Which excitation classes a density-matrix bound needs: LaCH₂⁺, (6e, 9o)

The model geometry is planar C2v, with these bond lengths in Å: La–C 2.13; each C–H 1.11. Angle: H1–C–H2 112°. H is the Coulomb Hamiltonian of 6 electrons in the 9 natural orbitals of a ¹A₁ CASSCF/def2-SVP (core potential on La) solution, with 6 inner orbitals (4 a₁, 1 b₁, 1 b₂) kept full. This finite model is defined by its integrals in double precision, and its lower bounds say nothing about the continuum.

Orbitals (C2v labels; main atomic weights; outer means beyond the valence shells):
1 (b₂): σ(C–H); C 2p 55%, H 1s 41%
2 (a₁): σ(La–C); C 2p 41%, La 5d 35%
3 (b₁): π(La–C); C 2p 54%, La 5d 45%
4 (b₁): π*(La–C); La 5d 52%, C 2p 45%
5 (a₁): σ*(La–C); La 5d 45%, C 2p 21%, non-valence 12%
6 (b₂): σ*(C–H); H 1s 52%, C 2p 41%
7 (a₁): partly outer
8 (a₁): outer
9 (a₂): outer C d

The determinant Φ with occupations |222000000⟩ lies at −69.8582 hartree. E is H's lowest singlet eigenvalue, in millihartree (mEh) from there, and −E will be called the correlation energy. If operators are sorted by whether each index is filled or empty in Φ, which classes tighten the lower bound?

Energy bounds are rounded outwards (lower ones down, upper ones up). The gaps and percentages that follow come from the printed numbers.

⟨H⟩ is linear in the one- and two-electron density matrices (the moments), so its minimum under conditions that every state obeys is a lower bound, here certified in interval arithmetic. The minimizing moments are called the optimum. With annihilators a, occupations n = a†a and their total N, ⟨B†B⟩ ≥ 0 for any linear combination B of monomials aa (D), a†a† (Q) or a†a (G). For aaa (T1) or a†aa (T2), the three-electron terms cancel in ⟨B†B + BB†⟩ ≥ 0. The moments are spin-invariant, and obey the sum rules ⟨X(N − 6)⟩ = ⟨XS_z⟩ = 0 for X = 1 or a†a.

Full CI (672 ¹A₁ functions) gives a state Ψ with the leading weights |222000000⟩ 0.928, |220200000⟩ 0.022, |211110000⟩ 0.020, |202020000⟩ 0.0082, |022002000⟩ 0.0032, |112011000⟩ 0.0028 and occupations 1.980, 1.948, 1.923, 0.073, 0.043, 0.016, 0.007, 0.005, 0.003. Ψ proves E ≤ −98.864 and is numerically exact, so a lower bound's gap to that is its own slack. DQG gives E ≥ −109.34 in 0.2 s, a gap of 10.476 mEh, or 11% of the correlation energy.

Write o for an annihilator on the filled orbitals 1, 2 and 3, and v for one on the empty 4, 5, 6, 7, 8 and 9. The column Φ has ⟨B†B⟩, or ⟨B†B + BB†⟩, in Φ for a monomial B on distinct spin orbitals. Moments are uncertified. Barring one class of monomials from the B of DQG gives:
class | monomials | Φ | E ≥ without it | factor on the gap
oo (D) | C(6,2) = 15 | 1 | −116.83 | ×1.71
ov (D) | 6×12 = 72 | 0 | −119.3 | ×1.95
vv (D) | C(12,2) = 66 | 0 | −118.36 | ×1.86
o†o† (Q) | C(6,2) = 15 | 0 | −111.29 | ×1.19
o†v† (Q) | 6×12 = 72 | 0 | −109.41 | ×1.01
v†v† (Q) | C(12,2) = 66 | 1 | −111.29 | ×1.19
o†o (G) | 6×6 = 36 | 0 | −127.3 | ×2.71
o†v (G) | 6×12 = 72 | 0 | −406 | ×29.3
v†o (G) | 12×6 = 72 | 1 | −389 | ×27.7
v†v (G) | 12×12 = 144 | 0 | −133.7 | ×3.33

Without ov, the optimum violates D, for example on orbitals 1 [σ(C–H)], 3 [π(La–C)], 7 [partly outer] and 9 [outer C d]. Take B₁ = a₇↓a₁↑ and B₂ = a₉↑a₃↓.
rounded mean of | Ψ | optimum
B₁†B₁ = n₁↑n₇↓ | 0.0023 | −0.0001
B₂†B₂ = n₃↓n₉↑ | 0.0013 | −0.0001
B₁†B₂ = a†₁↑a†₇↓a₉↑a₃↓ | −0.0010 | −0.0032
The last column's −0.0001 for B₁ is already impossible, and the cross term makes it worse. For B = B₁ + B₂, ⟨B†B⟩ = −0.0001 − 0.0001 − 2×0.0032 = −0.0066, against 0.0016 in Ψ.

Without v†v†, the optimum violates Q, for example on orbitals 1 [σ(C–H)], 3 [π(La–C)] and 4 [π*(La–C)]. Take B₁ = a†₄↑a†₄↓, B₂ = a†₃↑a†₃↓ and B₃ = a†₁↑a†₁↓.
rounded mean of | Ψ | optimum
B₁†B₁ = (1−n₄↑)(1−n₄↓) = 1 − n₄↑ − n₄↓ + n₄↑n₄↓ | 0.952 | 0.949
B₂†B₂ = (1−n₃↑)(1−n₃↓) = 1 − n₃↑ − n₃↓ + n₃↑n₃↓ | 0.026 | 0.031
B₃†B₃ = (1−n₁↑)(1−n₁↓) = 1 − n₁↑ − n₁↓ + n₁↑n₁↓ | 0.005 | 0.007
B₁†B₂ = a₄↓a₄↑a†₃↑a†₃↓ = a†₃↑a†₃↓a₄↓a₄↑ | −0.149 | −0.169
B₁†B₃ = a₄↓a₄↑a†₁↑a†₁↓ = a†₁↑a†₁↓a₄↓a₄↑ | −0.005 | −0.027
B₂†B₃ = a₃↓a₃↑a†₁↑a†₁↓ = a†₁↑a†₁↓a₃↓a₃↑ | 0.002 | −0.005
For B = B₁ + 4B₂ + 3B₃, the last column gives ⟨B†B⟩ = 0.949 + 16×0.031 + 9×0.007 − 8×0.169 − 6×0.027 − 24×0.005 = −0.126, against 0.239 in Ψ.

Without o†v, the optimum violates G, for example on orbitals 2 [σ(La–C)], 3 [π(La–C)], 4 [π*(La–C)] and 5 [σ*(La–C)]. Take B₁ = a†₄↓a₃↓, B₂ = a†₃↑a₄↑ and B₃ = a†₂↑a₅↑.
rounded mean of | Ψ | optimum
B₁†B₁ = n₃↓(1−n₄↓) = n₃↓ − n₃↓n₄↓ | 0.959 | 0.876
B₂†B₂ = (1−n₃↑)n₄↑ = n₄↑ − n₃↑n₄↑ | 0.034 | 0.116
B₃†B₃ = (1−n₂↑)n₅↑ = n₅↑ − n₂↑n₅↑ | 0.020 | 0.114
B₁†B₂ = a†₃↓a₄↓a†₃↑a₄↑ = a†₃↑a†₃↓a₄↓a₄↑ | −0.149 | −0.316
B₁†B₃ = a†₃↓a₄↓a†₂↑a₅↑ = −a†₂↑a†₃↓a₅↑a₄↓ | −0.081 | −0.313
B₂†B₃ = a†₄↑a₃↑a†₂↑a₅↑ = −a†₂↑a†₄↑a₅↑a₃↑ | 0.020 | −0.002
For B = B₁ + 2B₂ + 2B₃, the last column gives ⟨B†B⟩ = 0.876 + 4×0.116 + 4×0.114 − 4×0.316 − 4×0.313 − 8×0.002 = −0.736, against 0.415 in Ψ.

Now add one three-index class to DQG. An eigenvalue is the least value of a condition's mean square over B with coefficients of norm 1, here at the DQG optimum (– if above −10⁻⁵).
class | monomials | Φ | eigenvalue | E ≥ | gap closed
ooo (T1) | C(6,3) = 20 | 1 | – | −109.34 | 0%
oov (T1) | C(6,2)×12 = 180 | 0 | −0.0020 | −109.15 | 1.8%
ovv (T1) | 6×C(12,2) = 396 | 0 | −0.0029 | −109.04 | 2.9%
vvv (T1) | C(12,3) = 220 | 1 | – | −109.34 | 0%
o†oo (T2) | 6×C(6,2) = 90 | 0 | – | −109.34 | 0%
o†ov (T2) | 6×6×12 = 432 | 0 | −0.0015 | −109.16 | 1.7%
o†vv (T2) | 6×C(12,2) = 396 | 1 | – | −109.34 | 0%
v†oo (T2) | 12×C(6,2) = 180 | 1 | – | −109.34 | 0%
v†ov (T2) | 12×6×12 = 864 | 0 | −0.0029 | −106.26 | 29%
v†vv (T2) | 12×C(12,2) = 792 | 0 | −0.0012 | −109.15 | 1.8%

Within v†ov, the DQG optimum violates T2, for example on orbitals 1 [σ(C–H)], 4 [π*(La–C)] and 6 [σ*(C–H)]. Take B₁ = a†₄↓a₆↑a₁↓ and B₂ = a†₄↑a₆↑a₁↑ (braces are anticommutators).
rounded mean of | Ψ | DQG
{B₁†, B₁} = n₁↓(1−n₄↓)n₆↑ + (1−n₁↓)n₄↓(1−n₆↑) = n₄↓ − n₁↓n₄↓ + n₁↓n₆↑ − n₄↓n₆↑ | 0.0037 | 0.0008
{B₂†, B₂} = n₁↑(1−n₄↑)n₆↑ + (1−n₁↑)n₄↑(1−n₆↑) | 0.0019 | 0.0000
{B₁†, B₂} = −[n₆↑ + (1−n₆↑)]a†₁↓a†₄↑a₄↓a₁↑ = −a†₁↓a†₄↑a₄↓a₁↑ | −0.0004 | −0.0013
In the last column B₂ has a mean square of about zero, which by Cauchy–Schwarz leaves no room for such a cross term. For B = B₁ + B₂, ⟨B†B + BB†⟩ = 0.0008 + 0.0000 − 2×0.0013 = −0.0018, against 0.0048 in Ψ. Alone, this 2×2 block gives E ≥ −109.31, closing 0.3% of the gap.

Two classes in the same B also bring their cross terms. The best six of the 21 pairs within T1 or T2:
pair | their separate shares | E ≥ | gap closed
o†vv with v†ov | 0% and 29% | −104.13 | 50%
o†oo with v†ov | 0% and 29% | −104.96 | 42%
o†ov with v†vv | 1.7% and 1.8% | −105.59 | 36%
o†ov with v†ov | 1.7% and 29% | −105.67 | 35%
v†ov with v†vv | 29% and 1.8% | −105.72 | 35%
v†ov with v†oo | 29% and 0% | −106.26 | 29%

Across o†vv and v†ov, the DQG optimum violates T2, for example on orbitals 1 [σ(C–H)], 3 [π(La–C)], 4 [π*(La–C)] and 6 [σ*(C–H)]. Take B₁ = a†₃↓a₆↓a₆↑ and B₂ = a†₄↑a₆↑a₁↑.
rounded mean of | Ψ | DQG
{B₁†, B₁} = (1−n₃↓)n₆↑n₆↓ + n₃↓(1−n₆↑)(1−n₆↓) = n₃↓ − n₃↓n₆↑ − n₃↓n₆↓ + n₆↑n₆↓ | 0.9518 | 0.9481
{B₂†, B₂} = n₁↑(1−n₄↑)n₆↑ + (1−n₁↑)n₄↑(1−n₆↑) | 0.0019 | 0.0000
{B₁†, B₂} = −[n₆↑ + (1−n₆↑)]a†₄↑a†₆↓a₃↓a₁↑ = −a†₄↑a†₆↓a₃↓a₁↑ | −0.0097 | −0.0235
In the last column B₂ has a mean square of about zero, which by Cauchy–Schwarz leaves no room for such a cross term. For B = B₁ + 25B₂, ⟨B†B + BB†⟩ = 0.9481 + 625×0.0000 − 50×0.0235 = −0.2269, against 1.6543 in Ψ. Alone, this 2×2 block gains next to nothing.

Across o†oo and v†ov, the DQG optimum violates T2, for example on orbitals 2 [σ(La–C)], 3 [π(La–C)], 4 [π*(La–C)] and 5 [σ*(La–C)]. Take B₁ = a†₂↓a₃↑a₂↑ and B₂ = a†₄↓a₅↑a₂↑.
rounded mean of | Ψ | DQG
{B₁†, B₁} = n₂↑(1−n₂↓)n₃↑ + (1−n₂↑)n₂↓(1−n₃↑) = n₂↓ − n₂↑n₂↓ + n₂↑n₃↑ − n₂↓n₃↑ | 0.0081 | 0.0070
{B₂†, B₂} = n₂↑(1−n₄↓)n₅↑ + (1−n₂↑)n₄↓(1−n₅↑) | 0.0020 | 0.0007
{B₁†, B₂} = [n₂↑ + (1−n₂↑)]a†₃↑a†₄↓a₅↑a₂↓ = a†₃↑a†₄↓a₅↑a₂↓ | 0.0022 | 0.0044
In the last column the cross term's size exceeds the Cauchy–Schwarz limit √(0.0070×0.0007) = 0.0022. For B = B₁ − 2B₂, ⟨B†B + BB†⟩ = 0.0070 + 4×0.0007 − 4×0.0044 = −0.0078, against 0.0073 in Ψ. Alone, this 2×2 block gives E ≥ −109.30, closing 0.4% of the gap.

From the best pair, classes are added according to the eigenvalue that they expose at the last optimum.
added | eigenvalue | spin-adapted operators | E ≥ | gap over −E | DQG gap closed | seconds
o†vv, v†ov | −0.0042 | 477 | −104.13 | 5.3% | 50% | 0.5
o†oo | −0.0028 | 513 | −102.66 | 3.8% | 64% | 0.6
o†ov | −0.0020 | 675 | −101.76 | 2.9% | 72% | 1.1
v†vv | −0.00089 | 981 | −100.395 | 1.5% | 85% | 2.3
v†oo | −0.00020 | 1053 | −99.432 | 0.57% | 95% | 3.0
ooo, oov, ovv, vvv | not calculated | 1377 | −99.431 | 0.57% | 95% | 3.1

With 35% of the operators, o†vv and v†ov bring 53% of what all of T1 and T2 bring.